Ground-state bootstrap of a double well coupled to three harmonic modes

On the whole of ℝ⁴, with ħ = 1, H = ½(p_x² + p_y² + p_z² + p_w²) + V and
  V = 0.5(x² − 3)² + 2(y − x²/4)² + 0.5(z − y)² + 2(w − x/2)².
Bound the ground energy E₀ on both sides.

Bounds, including derived ones, are rounded outwards (lower ones down, upper ones up). Widths, growth factors and percentages come from the printed numbers, and keep two significant digits.

Expanded, V = 0.625x⁴ − x²y − 2.5x² − 2xw + 2.5y² − yz + 0.5z² + 2w² + 4.5. The ground state is invariant under (x, w) → (−x, −w). The partial derivatives of V are
  V_x = 2.5x³ − 2xy − 5x − 2w
  V_y = −x² + 5y − z
  V_z = −y + z
  V_w = −2x + 4w
Stationarity, ⟨[H, O]⟩ = 0, gives
  O = xp_x: ⟨p_x²⟩ = 2.5⟨x⁴⟩ − 2⟨x²y⟩ − 5⟨x²⟩ − 2⟨xw⟩
  O = yp_y: ⟨p_y²⟩ = −⟨x²y⟩ + 5⟨y²⟩ − ⟨yz⟩
  O = zp_z: ⟨p_z²⟩ = −⟨yz⟩ + ⟨z²⟩
  O = wp_w: ⟨p_w²⟩ = −2⟨xw⟩ + 4⟨w²⟩
  O = p_y: −⟨x²⟩ + 5⟨y⟩ − ⟨z⟩ = 0
  O = p_z: −⟨y⟩ + ⟨z⟩ = 0
So E₀ = ⟨ε⟩, with ε = 1.875x⁴ − 2.5x²y − 5x² − 4xw + 5y² − 2yz + z² + 4w² + 4.5.

Every state has ⟨O†O⟩ ≥ 0, and the ground state also has ⟨O†[H, O]⟩ ≥ 0, as O cannot lower its energy. For O = ∂_x + W, with a polynomial W, these are ⟨P⟩ ≥ 0 and ⟨N⟩ ≥ 0, where
  P = xV_x + W² − W_x, N = ½V_xx − 2WV_x + 0.5|∇W|², and likewise in the other variables.

From below:
  O = ∂_x + 0.5x − 0.8w: P₁ = 2.5x⁴ − 2x²y − 4.75x² − 2.8xw + 0.64w² − 0.5
  O = ∂_y + 2.1y − 0.3z − 0.5x²: P₂ = 0.25x⁴ − 3.1x²y + 0.3x²z + 9.41y² − 2.26yz + 0.09z² − 2.1
  O = ∂_z − 0.3y + 0.9z − 0.1x²: P₃ = 0.01x⁴ + 0.06x²y − 0.18x²z + 0.09y² − 1.54yz + 1.81z² − 0.9
  O = ∂_w − 0.8x + 1.7w: P₄ = 0.64x² − 4.72xw + 6.89w² − 1.7
  ε − 0.5P₁ − 0.5P₂ − 0.5P₃ − 0.5P₄ = 0.495x⁴ + 0.02x²y − 0.06x²z − 2.945x² − 0.24xw + 0.25y² − 0.1yz + 0.05z² + 0.235w² + 7.1
This equals 2.3 + Σ vᵀGv, where the positive pivots of G's Gaussian elimination show that it is a sum of squares:
  v = (z, y, x², 1), G = [0.05, −0.05, −0.03, 0; −0.05, 0.25, 0.01, 0; −0.03, 0.01, 0.495, −1.5045; 0, 0, −1.5045, 4.8], pivots ≈ 0.050, 0.20, 0.48, 0.035
  v = (w, x), G = [0.235, −0.12; −0.12, 0.064], pivots ≈ 0.24, 0.0027
Hence E₀ ≥ 2.3.

Give weight 1 to x and weight 2 to y, z, w and each momentum. Both conditions, for all O up to a total weight, and stationarity, for products of two such O, form a semidefinite program in the moments. Its least and greatest ⟨H⟩ bound E₀, and its duals are checked exactly. The width between the bounds is relative to the zero-point energy, E₀ − min V ≈ 4.39.

constraints | free moments | lower | upper | width | seconds
⟨V⟩ with position moments only | 11 | 0 | none | — | 0.02
weight 2, without ⟨O†[H, O]⟩ ≥ 0 | 8 | 2.73 | none | — | 0.02
weight 2 (10 operators) | 8 | 2.73 | 6.06 | 0.76 | 0.05
weight 3 (18 operators) | 24 | 4.19 | 5.91 | 0.39 | 0.1
weight 4 (54 operators) | 66 | 4.3844 | 4.3911 | 0.0015 | 1
weight 5 (90 operators) | 176 | 4.38525 | 4.3902 | 0.0011 | 15

Trial states give E₀ ≤ 4.53 (Hartree product) and E₀ ≤ 4.38548 (26 oscillator states a variable). The bootstrap's upper bound passes the first at weight 4.

With constraints left out at weight 4, each bound's distance from the opposite end of the best interval, [4.38525, 4.38548], grows by the factor in brackets:

restriction | lower | upper
no product of two momenta | 4.370 (×14) | 4.51 (×21)
⟨O†O⟩ only to weight 3 | 4.3792 (×5.8) | 4.408 (×3.9)
no O of weight 4 acts on x | 4.25 (×130) | 5.90 (×260)
no O of weight 4 acts on z | 4.3820 (×3.2) | 4.414 (×4.9)
no O of weight 4 acts on w | 4.3793 (×5.7) | 4.403 (×3.0)

The same constraints bound other means. The further columns are uncertified.

mean of | certified at weight 4 | a loose optimum at weight 2, without ⟨O†[H, O]⟩ ≥ 0 | Hartree product state
y | [0.6551, 0.6608] | 0.75 | 0.66
z | [0.6551, 0.6608] | 0.75 | 0.66
x² | [2.620, 2.644] | 3.01 | 2.65
y² | [0.6913, 0.6977] | 0.80 | 0.66
z² | [0.9954, 1.0022] | 1.12 | 0.94
w² | [0.8736, 0.8824] | 0.93 | 0.88
x²y² | [2.005, 2.033] | not fixed | 1.76
z²w² | [0.892, 0.907] | not fixed | 0.82
y²w² | [0.6396, 0.6495] | not fixed | 0.58

The covariance of x² and y² is in [0.160, 0.222], so they are correlated. The variance of x is at least 2.62, so the dipole sum rule makes its polarizability at least 4 × 2.62² ≥ 27.457. A Gaussian with variances 0.14, 0.22, 0.5 and 0.25, centred at (1.6, 0.67, 0.67, 0.79), gives E₀ ≤ 4.547, above the best upper bound by 3.7% of the zero-point energy.